C⁵⁺ beside a point charge of −1 at a separation of 0.3: a lower bound from the local energy, built term by term

An electron moves around two fixed point charges on the z axis: A, of charge 6, at z = −0.15, and B, of charge −1, at z = 0.15. Its distances are a from A and b from B. E is the ground-state energy. In atomic units, without the constant Coulomb energy between A and B,
  H = −∇²/2 + V, with V = 1/b − 6/a.
A large variational calculation gives E ≈ −15.0042 (computed), and the continuum starts at 0. The task is to prove a lower bound without a basis set.

Use the prolate spheroidal coordinates λ = 10(a + b)/3 and μ = 10(a − b)/3, and let p = λ² − μ², so that λ ≥ 1, −1 ≤ μ ≤ 1 and V = 140μ/(3p) − 100λ/(3p). The lowest state is unique and has no nodes, so it is a function of λ and μ. With Δ = ∇²,
  |∇λ|² = 400(λ² − 1)/(9p), |∇μ|² = 400(1 − μ²)/(9p), ∇λ·∇μ = 0, Δλ = 800λ/(9p), Δμ = −800μ/(9p).

The local energy of φ = exp(−S) is
  W = Hφ/φ = V + ΔS/2 − |∇S|²/2.
For any state ψ of this form, integration by parts gives ⟨ψ|H − W|ψ⟩ = ∫|∇ψ − ψ∇φ/φ|²/2 ≥ 0, so E ≥ inf W (Barta's inequality). Here S must be finite inside the region. It may have cusps, but no kink across a surface, which would add a delta function to W. W is concave in the coefficients of S, so optimizing them is a convex problem with one constraint for each configuration, and only a few constraints are active. Adding a multiple of f to S changes W at the rate Δf/2 − ∇S·∇f. It can raise the best bound by at most its coefficient times the sum of these rates, weighted by the active constraints' Lagrange multipliers. Limits are for ε → 0⁺. Where W diverges, the constraint is that its leading coefficient is not negative, and the rates are those of that coefficient. The rates use the printed coefficients. Multipliers and optimized values are only computed. The multipliers add up to 1, apart from those where W diverges, and negligible ones are left out. “Proved” means that W ≥ the bound, with its denominators cleared, was verified rigorously for all configurations by Bernstein subdivision. Proved bounds are rounded down, and the gaps and their percentages come from the bounds and E as printed.

Start with S = αλ + βμ, for which
  W = −200α²(λ² − 1)/(9p) − 200β²(1 − μ²)/(9p) + 100(4α − 3)λ/(9p) + 20(21 − 20β)μ/(9p).
With β = 0.95 and α = 0.861, E ≥ −16.52 is proved, which leaves a gap of 1.5 to the computed E.
At the optimum, the active constraints are:
  (1) λ = 1/ε + 1, μ = 1 (far away, on the axis, on the side of B): W → −200α²/9, multiplier 0.64
  (2) λ = 1, μ = −0.6 (between A and B, 0.060 from A): W = −200β²/9 + 625α/9 + 125β/3 − 575/6, multiplier 0.36
Constraint (2) lies on λ = 1, where
  W = −200β²/9 + 100(4α − 3)/(9(1 − μ²)) + 20(21 − 20β)μ/(9(1 − μ²)).

Each new term comes from a scan of simple ones, with constants sized from the variational wave function. Every candidate in turn is added, with all the coefficients roughly optimized, and one is picked by how much of the gap it closes, with a penalty for a long Δf. The other candidates shown are sampled afterwards, favouring those that gain, but leaving out any that beat it or nearly tie. Pairs of the candidates shown are tried too, though some may be skipped. A pair is kept only if it looks clearly better than those tried that include the term picked and have no tiny coefficient. The search also tries dropping a term that it added earlier, or changing any constant in it. These tries are reported only when they are adopted.

Round 1. About 45 candidates are tried for a term γf, including these:
  f = ln(1 + μ²), Δf = (800(1 − 3μ²)/(1 + μ²) + 1600(μ⁴ − μ²)/(1 + μ²)²)/(9p).
  f = ln(λ² + μ²), Δf = 800(2 + λ² + μ²)/(9(λ² + μ²)²).
  f = ln(1 + λ), Δf = 400/(9(λ² − μ²)).
  f = ln(5 + λ), Δf = (800λ/(5 + λ) − 400(λ² − 1)/(5 + λ)²)/(9p).
  f = μ², Δf = 800(1 − 3μ²)/(9p).
  f = μ/λ, Δf = −800(μ/λ³ + μ/λ)/(9p).
  f = μ⁴/λ², Δf = 800(2μ²/λ² − μ⁴/λ⁴ − 3μ⁴/λ²)/(3p).
With all the coefficients optimized again:
  f | rates at (1), (2) | weighted sum | best γ | bound
  ln(1 + μ²) | 0, 16 | 5.8 | 0.041 | −16.29
  ln(λ² + μ²) | 0, 120 | 43 | 0.030 | −15.42
  ln(1 + λ) | 0, 35 | 13 | 0.095 | −15.33
  ln(5 + λ) | 0, 12 | 4.3 | 0.61 | −15.38
  μ² | 0, 45 | 16 | 0.020 | −16.21
  μ/λ | 0, 41 | 15 | 0.059 | −15.81
  μ⁴/λ² | 0, 78 | 28 | 0.0026 | −16.42
Keep ln(1 + λ), so that S = αλ + βμ + γ ln(1 + λ).
With γ = 0.095, β = 0.94 and α = 0.831, E ≥ −15.35 is proved, which leaves a gap of 0.35.
At the optimum, the active constraints are:
  (1) λ = 1.6, μ = −0.6 (0.15 from A): multiplier 0.65
  (2) λ = 1.5, μ = −0.6 (0.14 from A): multiplier 0.21
  (3) λ = 1/ε + 1, μ = 1 (far away, on the axis, on the side of B): W → −200α²/9, multiplier 0.14

Round 2. About 40 candidates are tried for a term δf, including these:
  f = ln(1 + μ²).
  f = μ⁴/λ².
  f = 1/(3 − μ), Δf = (800(1 − μ²)/(3 − μ)³ − 800μ/(3 − μ)²)/(9p).
  f = μ⁴, Δf = 1600(3μ² − 5μ⁴)/(9p).
  f = μ²/(0.5 + μ²), Δf = 1600(1 − 9μ² + 2μ⁴)/(9(1 + 2μ²)³(λ² − μ²)).
  f = μ²/(5 + λ), Δf = (800(1 − 3μ²)/(5 + λ) − 800λμ²/(5 + λ)² + 800μ²(λ² − 1)/(5 + λ)³)/(9p).
With all the coefficients optimized again:
  f | rates at (1), (2), (3) | weighted sum | best δ | bound
  ln(1 + μ²) | 4.5, 5.2, 0 | 4.0 | 0.046 | −15.16
  μ⁴/λ² | 12, 16, 0 | 11 | 0.0026 | −15.30
  1/(3 − μ) | 0.27, 0.32, 0 | 0.24 | 1.2 | −15.03
  μ⁴ | 28, 33, 0 | 25 | 0.0043 | −15.24
  μ²/(0.5 + μ²) | −5.9, −6.8, 0 | −5.3 | −0.012 | −15.27
  μ²/(5 + λ) | 2.0, 2.3, 0 | 1.8 | 0.12 | −15.16
Keep 1/(3 − μ), so that S = αλ + βμ + γ ln(1 + λ) + δ/(3 − μ).
With δ = 1.225, γ = 0.087, β = 0.8593 and α = 0.8224, E ≥ −15.032 is proved, which leaves a gap of 0.028.
At the optimum, the active constraints are:
  (1) λ = 1.59, μ = −0.64 (0.14 from A): multiplier 0.81
  (2) λ = 1/ε + 1, μ = 1 (far away, on the axis, on the side of B): W → −200α²/9, multiplier 0.15
  (3) λ = 1.6, μ = 1 (on the axis, 0.090 from B): multiplier 0.04
Constraint (3) lies on μ = 1, where
  W = 400γλ/(9(1 + λ)(λ² − 1)) − 200γ/(9(1 + λ)²) − 20(20β + 5δ − 21)/(9(λ² − 1)) + 100(4α − 3)λ/(9(λ² − 1)) − 200(α + γ/(1 + λ))²/9.

Round 3. About 35 candidates are tried for a term ηf, including these:
  f = ln(λ), Δf = 400(1/λ² + 1)/(9p).
  f = 1/λ², Δf = 800(1/λ² − 3/λ⁴)/(9p).
  f = μ²/(5 + λ).
  f = 1/(3 + μ), Δf = (800μ/(3 + μ)² + 800(1 − μ²)/(3 + μ)³)/(9p).
  f = μ²/(0.5 + μ²).
  f = μ².
With all the coefficients optimized again:
  f | rates at (1), (2), (3) | weighted sum | best η | bound
  ln(λ) | −2.6, 0, −4.0 | −2.3 | −0.00087 | −15.0296
  1/λ² | 12, 0, 17 | 10 | 0.00012 | −15.0302
  μ²/(5 + λ) | 1.6, 0, −8.7 | 0.95 | 0.017 | −15.0179
  1/(3 + μ) | 0.65, 0, 1.8 | 0.60 | 0.027 | −15.0170
  μ²/(0.5 + μ²) | −7.3, 0, −13 | −6.4 | −0.0014 | −15.0232
  μ² | 10, 0, −57 | 5.8 | 0.0036 | −15.0108
Keep μ², so that S = αλ + βμ + γ ln(1 + λ) + δ/(3 − μ) + ημ².
With η = 0.0036, δ = 1.147, γ = 0.086, β = 0.87077 and α = 0.82188, E ≥ −15.011 is proved, which leaves a gap of 0.0068.
At the optimum, the active constraints are:
  (1) λ = 1.58, μ = −0.34 (0.19 from A): multiplier 0.61
  (2) λ = 1.59, μ = −1 (on the axis, 0.089 from A): multiplier 0.22
  (3) λ = 1/ε + 1, μ = 1 (far away, on the axis, on the side of B): W → −200α²/9, multiplier 0.15
  (4) λ = 1.6, μ = 1 (on the axis, 0.090 from B): multiplier 0.02
Constraint (2) lies on μ = −1, where
  W = 400γλ/(9(1 + λ)(λ² − 1)) − 200γ/(9(1 + λ)²) + 5(80β + 5δ − 160η − 84)/(9(λ² − 1)) + 100(4α − 3)λ/(9(λ² − 1)) − 200(α + γ/(1 + λ))²/9.

Round 4. About 30 candidates are tried for a term ζf, including these:
  f = ln(λ² + μ²).
  f = μ⁶, Δf = 800(5μ⁴ − 7μ⁶)/(3p).
  f = 1/(1.5 − μ), Δf = (800(1 − μ²)/(1.5 − μ)³ − 800μ/(1.5 − μ)²)/(9p).
  f = μ³, Δf = 800(μ − 2μ³)/(3p).
  f = μ⁵, Δf = 4000(2μ³ − 3μ⁵)/(9p).
  f = λμ, Δf = 0.
With all the coefficients optimized again:
  f | rates at (1), (2), (3), (4) | weighted sum | best ζ | bound
  ln(λ² + μ²) | 5.32, −14.5, 0, −14.7 | −0.24 | no gain (meaning under about 1% of what is left to gain)
  μ⁶ | 3.6, −170, 0, −170 | −39 | −0.000086 | −15.0088
  1/(1.5 − μ) | −0.21, 4.7, 0, −110 | −1.3 | −0.0055 | −15.0075
  μ³ | −20, 87, 0, −85 | 5.2 | 0.00087 | −15.0071
  μ⁵ | −7.1, 150, 0, −140 | 26 | 0.00011 | −15.0090
  λμ | −17, 38, −37, −38 | −8.3 | no gain
Keep μ³, so that S = αλ + βμ + γ ln(1 + λ) + δ/(3 − μ) + ημ² + ζμ³.
With ζ = 0.0009, η = 0.0071, δ = 1.07, γ = 0.086, β = 0.88009 and α = 0.82178, E ≥ −15.0072 is proved, which leaves a gap of 0.0030.

In all, S = 0.82178λ + 0.88009μ + 0.086 ln(1 + λ) + 1.07/(3 − μ) + 0.0071μ² + 0.0009μ³
gives E ≥ −15.0072. The gap is 0.20% of the first one, and 0.020% of the binding energy. Optimized, all the terms give −15.0071, and leaving out one that was added earlier would give:
  without ln(1 + λ): −16.10
  without 1/(3 − μ): −15.029
  without μ²: −15.0154